Slowest relaxation of a stirred mixture of 4 species

N particles react by
A + C ⇌ A + D, k = 2 forward, 1 back
A + D ⇌ 2B, k = 2 forward, 1 back
B + C ⇌ B + D, k = 2 forward, 1 back
2C ⇌ C + D, k = 2 forward, 1 back
2C ⇌ 2D, k = 4 forward, 1 back
C + D ⇌ 2D, k = 2 forward, 1 back
at rates k·nn′/N, or k·n(n − 1)/N for like reactants. Bound the master equation's least nonzero decay rate Δ, over all compositions, as N → ∞.

All bounds are rounded outwards (lower ones down, upper ones up).

Write dp/dt = −Hp/N. Detailed balance holds at A:B:C:D = 1:2:1:2, so H is similar to a sum of positive terms hᵢⱼ, one for each pair of particles. It conserves n(B) + 2n(C) + 2n(D). Two particles: H = [[2,−1,0], [−2,3,−2], [0,−2,2]] on AC,AD,BB; H = [[2,−1], [−2,1]] on BC,BD; H = [[12,−1,−2], [−4,3,−2], [−8,−2,4]] on CC,CD,DD; and H = 0 on any other pair. So a pair term has norm at most 13.773.

Upper bounds. The fractions obey a′ = −2ad + b², b′ = 4ad − 2b², c′ = −2ac + ad − 2bc + bd − 10c² − cd + 3d², d′ = 2ac − 3ad + b² + 2bc − bd + 10c² + cd − 3d². Near an equilibrium, linear observables are eigenfunctions up to an error of order 1/√N, so each nonzero eigenvalue x of the linearized dynamics is at least Δ. Among the species present, its matrix is minus the Jacobian. For absent species it is instead minus the rate matrix of one such particle in that background, which counts as lost when a reaction leaves two of them. A search for equilibria with low x gave these examples. By composition A:B:C:D,
1:0:0:0 has [[0,0,0,0], [0,0,0,0], [0,0,2,−1], [0,0,−2,3]], x²(x − 1)(x − 4) = 0, so Δ ≤ 1.
0:0:1:2 has [[4,0,0,0], [0,0,0,0], [0,0,22,−11], [0,0,−22,11]]/3, x²(3x − 4)(x − 11) = 0, so Δ ≤ 4/3.
36:12:1:2 has [[4,−24,0,72], [−8,48,0,−144], [0,0,118,−59], [4,−24,−118,131]]/51, x²(867x² − 5117x + 5900) = 0, so Δ ≤ 1.572.
1:2:1:2 has [[2,−2,0,1], [−4,4,0,−2], [0,0,14,−7], [2,−2,−14,8]]/3, x²(9x² − 84x + 140) = 0, so Δ ≤ (14 − 2√14)/3 ≤ 2.173.
1:4:4:8 has [[16,−8,0,2], [−32,16,0,−4], [0,0,98,−49], [16,−8,−98,51]]/17, x²(289x² − 3077x + 4900) = 0, so Δ ≤ 1.950.

Lower bounds. H² sums products of pair terms that coincide (≥ 0), share one particle (T) or are disjoint (R ≥ 0). If T + tR ≥ κH for n particles and some fixed t, averaging over the n-subsets of N particles gives T + tR(n − 3)/(N − 3) ≥ κH(N − 2)/(n − 2). For large N the left side is at most H², so Δ ≥ κ/(n − 2). For n = 3, κ is the least generalized eigenvalue away from the zero mode. On the classes of connected states on which H acts:
AAC,AAD,ABB: H = [[4,−2,0], [−4,6,−2], [0,−4,2]], T = [[12,−10,2], [−20,22,−6], [8,−12,4]], (κ − 1)(κ − 4) = 0, κ = 1
ABC,ABD,BBB: H = [[4,−2,0], [−4,4,−6], [0,−2,6]], T = [[12,−8,6], [−16,18,−30], [4,−10,24]], κ² − 7κ + 11 = 0, κ = (7 − √5)/2
ACC,ACD,ADD,BBC,BBD: H = [[16,−2,−2,0,0], [−8,8,−4,−2,0], [−8,−4,10,0,−2], [0,−2,0,6,−2], [0,0,−4,−4,4]], T = [[112,−24,−14,2,4], [−96,62,−40,−18,10], [−56,−40,74,16,−18], [8,−18,16,28,−14], [32,20,−36,−28,18]], 24κ⁴ − 499κ³ + 3294κ² − 6860κ + 917 = 0, κ = 0.1433
BCC,BCD,BDD: H = [[16,−2,−2], [−8,6,−4], [−8,−4,6]], T = [[112,−22,−6], [−88,42,−20], [−24,−20,26]], 5κ² − 62κ + 173 = 0, κ = (31 − 4√6)/5
CCC,CCD,CDD,DDD: H = [[36,−2,−2,0], [−12,18,−4,−6], [−24,−8,10,−6], [0,−8,−4,12]], T = [[876,−70,−54,24], [−420,230,−36,−66], [−648,−72,134,−66], [192,−88,−44,108]], 5κ³ − 226κ² + 3017κ − 12336 = 0, κ = 8.317
So Δ ≥ 0.143.
For n = 4, t = 1, κ is the least generalized eigenvalue away from the zero mode. On the worst classes of connected states on which H acts:
AAAC,AAAD,AABB: H = [[6,−3,0], [−6,9,−2], [0,−6,2]], T + R = [[36,−30,4], [−60,66,−12], [24,−36,8]], (κ − 2)(κ − 8) = 0, κ = 2
AABC,AABD,ABBB: H = [[6,−3,0], [−6,7,−6], [0,−4,6]], T + R = [[36,−26,12], [−52,58,−48], [16,−32,36]], 3κ² − 36κ + 92 = 0, κ = (18 − 4√3)/3
AACC,AACD,AADD,ABBC,ABBD,BBBB: H = [[20,−3,−2,0,0,0], [−12,13,−6,−2,0,0], [−8,−6,16,0,−2,0], [0,−4,0,8,−3,0], [0,0,−8,−6,7,−12], [0,0,0,0,−2,12]], T + R = [[264,−66,−24,4,4,0], [−264,190,−124,−32,16,0], [−96,−124,228,24,−36,24], [32,−64,48,64,−34,24], [64,64,−144,−68,78,−168], [0,0,16,8,−28,120]], 129κ⁵ − 6517κ⁴ + 122108κ³ − 1036712κ² + 3830912κ − 4500240 = 0, κ = 2.121
ABCC,ABCD,ABDD,BBBC,BBBD: H = [[20,−3,−2,0,0], [−12,11,−6,−6,0], [−8,−6,12,0,−6], [0,−2,0,12,−3], [0,0,−4,−6,9]], T + R = [[264,−62,−16,12,12], [−248,158,−92,−108,48], [−64,−92,148,72,−96], [16,−36,24,132,−54], [32,32,−64,−108,90]], 50κ⁴ − 2131κ³ + 31568κ² − 187692κ + 363664 = 0, κ = 3.792
ACCC,ACCD,ACDD,ADDD,BBCC,BBCD,BBDD: H = [[42,−3,−2,0,0,0,0], [−18,25,−6,−6,−2,0,0], [−24,−12,18,−9,0,−2,0], [0,−8,−6,21,0,0,−2], [0,−2,0,0,22,−3,−2], [0,0,−4,0,−12,11,−6], [0,0,0,−6,−8,−6,10]], T + R = [[1356,−150,−72,36,4,4,0], [−900,578,−148,−132,−84,16,16], [−864,−296,400,−246,48,−48,28], [288,−176,−164,402,32,24,−52], [24,−84,24,24,344,−70,−16], [96,64,−96,72,−280,158,−84], [0,64,56,−156,−64,−84,108]], κ = 1.704
So Δ ≥ 0.852.

Lower bounds on Δ as n grows. Knabe's version uses only the n-particle gap ε and the pair term's norm, and the other columns are κ/(n − 2):
n | largest matrix | gap ε of H ≥ | Knabe (ε − 13.773)/(n − 2) | t = 0 | t = 1 | t = 100 | seconds
3 | 5 | 3.171 | none | 0.143 | 0.143 | 0.143 | 0.05
4 | 7 | 4.227 | none | 0.742 | 0.852 | 0.9918 | 0.07
5 | 9 | 5.255 | none | 0.936 | 1 | 1 | 0.09
7 | 15 | 7.282 | none | 1 | 1 | 1 | 0.1
10 | 26 | 10.29 | none | 1 | 1 | 1 | 0.2
15 | 51 | 15.31 | 0.118 | 1 | 1 | 1 | 0.7
25 | 126 | 25.32 | 0.502 | 1 | 1 | 1 | 10

So Δ = 1 exactly. A worst state (uncertified) at n = 25, t = 100 has mean composition 96:<1:3:1%, against 100:0:0:0% for the best equilibrium above.